Onsager's bound for 12 ions in an anisotropic harmonic trap

12 classical point ions move in three dimensions, each of charge q = 1. A pair at distance r has the energy qq′/r, and the trap gives each particle (x² + y² + 4z²)/2. Enclose the lowest energy E₀.

Bounds are rounded outwards (lower ones down, upper ones up), and the balanced spring constants down. Gaps come from the printed bounds.

Onsager's idea is to smear each charge over a ball of radius a. By Newton's theorem that can only lower the repulsions, and it adds the self-energy 3q²/(5a). The result is a charged fluid, whose energy is convex in its density, so it can't lie below the fluid's equilibrium.

The fluid. A uniform ellipsoid with charge Q = 12 cancels the trap if its semi-axes have the product 3Q/6 = 6 and its depolarizing factors are 1/6, 1/6 and 2/3. The semi-axes X, Y, Z = 2.7346, 2.7346, 0.8024 balance spring constants of 0.9999, 0.9999, 3.9997, just below the true ones, which keeps the bound valid. Its energy is 0.9Q² R_F(X², Y², Z²) = 129.6 × 0.486946 ≈ 63.108, with Carlson's elliptic integral.

Smearing also raises a particle's trap energy by (3/5)qa². The two costs are least at a³ = (1/2)q, when the ball has the fluid's density, and then total 0.9q²/a. So a = 0.7937, and with the unrounded a each particle costs 1.13393. Subtracting 13.607 gives E₀ ≥ 49.501.

The best of 300 numerical descents gives 49.501 ≤ E₀ ≤ 49.898. Smearing adds 1.512 to each of its second moments Σqx², which the table compares with the fluid's.
axis | fluid's edge | farthest particle | fluid's moment | crystal's | smeared crystal's
x | 2.73 | 1.84 | 17.95 | 16.63 | 18.14
y | 2.73 | 1.92 | 17.95 | 16.63 | 18.14
z | 0.80 | 0.00 | 1.545 | 0 | 1.512

Overlapping balls account for 13.9% of the gap (uncertified, from unrounded values): 24 pairs within 1.59, the closest at 1.22. The rest is the smeared crystal's energy above the fluid's. Relative to the correlation energy, 13.21, by which the crystal undercuts the 63.108 of the fluid, the gap is 3.0%. Other shapes, each at its best size, do no better:
smearing | lower bound | gap
hollow spheres | 48.82 | 8.2%
Gaussian clouds | 49.039 | 6.5%

By the virial theorem the trap holds a third of E₀, so in any ground state its energy is between 16.500 and 16.633.